An organic radical with 11 nuclei, in a field

An electron spin 1/2 has H = 60 Sᶻ + Σ A S·I (model values, MHz) with 1 × ¹³C (I = 1/2, A = 40), 1 × ¹⁹F (I = 1/2, A = 30), 6 × ¹H (I = 1/2, A = −3) and 3 × ¹⁹F (I = 1/2, A = −10). Bound the lowest energy E at M = Sᶻ + Σ Iᶻ = −4, 0 and 3.

Bounds are rounded outwards (lower ones down, upper ones up), and the pieces' minima and the coefficients in Hψ/ψ are rounded down. Gains and percentages come from the printed bounds.

A star of bonds has no sign problem, so by Perron–Frobenius each group's total spin K is maximal in the lowest state, K = (1/2, 1/2, 3, 3/2). Give each a piece A S·K + βSᶻ − μm, with m = Sᶻ + Kᶻ. These sum to H − μM if Σβ = 60 + 3μ, and then E ≥ μM + the sum of their minima. Their lower Breit–Rabi levels are −A/4 − μm − ½√(A²(K+½)² + 2Aβm + β²), or AK/2 ± β/2 − μm in the stretched states m = ±(K+½). With μ = 0, β = (34, 26, 0, 0) gives E ≥ −36.249 − 27.350 − 4.500 − 7.500 = −75.599 at every M.

Barta's bound is E ≥ min Hψ/ψ for any ψ > 0, with the off-diagonal elements made negative. View a group as 2K qubits with n up, and take ψ = Π zⁿ. To the diagonal energy, flip-flops add −Σ|A|z(2K − n)/2 with the electron up, and −Σ|A|n/(2z) with it down.

M = −4. The basis state Sᶻ = −1/2, Kᶻ = (1/2, 1/2, −3, −3/2) gives E ≤ −(60 + 40×1/2 + 30×1/2 + 3×3 + 10×3/2)/2 = −59.5. With μ = −5 the minima are:
  A = 40, β = 39.7, at m = 0: −10 − ½√(40² + 39.7²) ≥ −38.179
  A = 30, β = 29.7, at m = 0: −7.5 − ½√(30² + 29.7²) ≥ −28.608
  A = −3, β = −11.9, at m = −7/2 (stretched): −4.5 + 5.95 − 17.5 ≥ −16.050
  A = −10, β = −12.5, at m = −2 (stretched): −7.5 + 6.25 − 10 ≥ −11.250
So E ≥ −38.179 − 28.608 − 16.050 − 11.250 + 20 = −74.087. With z = (2.58, 2.56, 0.0671, 0.193), Hψ/ψ is at least:
  electron up, Σn = 1: −68.999 + 71.6n₁ + 53.4n₂ − 1.4n₃ − 4.035n₄, least at (0, 0, 0, 1): −73.034
  electron down, Σn = 2: −24.5 − 27.752n₁ − 20.86n₂ − 20.855n₃ − 20.907n₄, least at (1, 0, 0, 1): −73.159
So E ≥ −73.159 by Barta. Diagonalizing 12 states certifies [−65.5889, −65.5888], with ⟨Kᶻ⟩ ≈ (0.46, 0.47, −3.00, −1.49).

M = 0. The basis state Sᶻ = −1/2, Kᶻ = (1/2, 1/2, 1, −3/2) gives E ≤ −(60 + 40×1/2 + 30×1/2 − 3×1 + 10×3/2)/2 = −53.5. With μ = 0.9 the minima are:
  A = 40, β = 29, at m = 0: −10 − ½√(40² + 29²) ≥ −34.704
  A = 30, β = 22, at m = 0: −7.5 − ½√(30² + 22²) ≥ −26.102
  A = −3, β = 7.7, at m = 1/2: 0.75 − 0.45 − ½√(10.5² − 23.1 + 7.7²) ≥ −5.751
  A = −10, β = 4, at m = −1: 2.5 + 0.9 − ½√(20² + 80 + 4²) ≥ −7.736
So E ≥ −34.704 − 26.102 − 5.751 − 7.736 = −74.293. With z = (1.97, 1.97, 1.97, 1.17), Hψ/ψ is at least:
  electron up, Σn = 5: −79.73 + 59.4n₁ + 44.55n₂ + 1.455n₃ + 0.85n₄, least at (0, 0, 2, 3): −74.27
  electron down, Σn = 6: −24.5 − 30.153n₁ − 22.615n₂ + 0.738n₃ + 0.726n₄, least at (1, 1, 1, 3): −74.352
So E ≥ −74.352 by Barta. Diagonalizing 32 states certifies [−60.706, −60.705], with ⟨Kᶻ⟩ ≈ (0.44, 0.46, 0.95, −1.44).

M = 3. The basis state Sᶻ = −1/2, Kᶻ = (1/2, 1/2, 3, −1/2) gives E ≤ −(60 + 40×1/2 + 30×1/2 − 3×3 + 10×1/2)/2 = −45.5. With μ = 2 the minima are:
  A = 40, β = 25, at m = 0: −10 − ½√(40² + 25²) ≥ −33.585
  A = 30, β = 19, at m = 0: −7.5 − ½√(30² + 19²) ≥ −25.256
  A = −3, β = 12, at m = 5/2: 0.75 − 5 − ½√(10.5² − 180 + 12²) ≥ −8.559
  A = −10, β = 10, at m = −1: 2.5 + 2 − ½√(20² + 200 + 10²) ≥ −8.729
So E ≥ −33.585 − 25.256 − 8.559 − 8.729 + 6 = −70.129. With z = (1.76, 1.76, 6.06, 2.52), Hψ/ψ is at least:
  electron up, Σn = 8: −129.44 + 55.2n₁ + 41.4n₂ + 7.59n₃ + 7.6n₄, least at (0, 0, 6, 2): −68.7
  electron down, Σn = 9: −24.5 − 31.364n₁ − 23.523n₂ + 1.252n₃ + 3.015n₄, least at (1, 1, 6, 1): −68.86
So E ≥ −68.86 by Barta. Diagonalizing 20 states certifies [−54.554, −54.553], with ⟨Kᶻ⟩ ≈ (0.42, 0.45, 2.96, −0.44).

Each bound's distance from the upper end of E's enclosure, relative to that end's gain below the basis state. The last two bounds optimize a log ψ that is quadratic in the n's:
M | gain | pieces | Barta | quadratic, lower | quadratic, upper
−4 | 6.0888 | 140% | 124% | −65.5889 (<0.01%) | −65.5888 (<0.01%)
0 | 7.205 | 189% | 189% | −61.63 (13%) | −60.691 (0.19%)
3 | 9.053 | 172% | 158% | −55.49 (10%) | −54.543 (0.11%)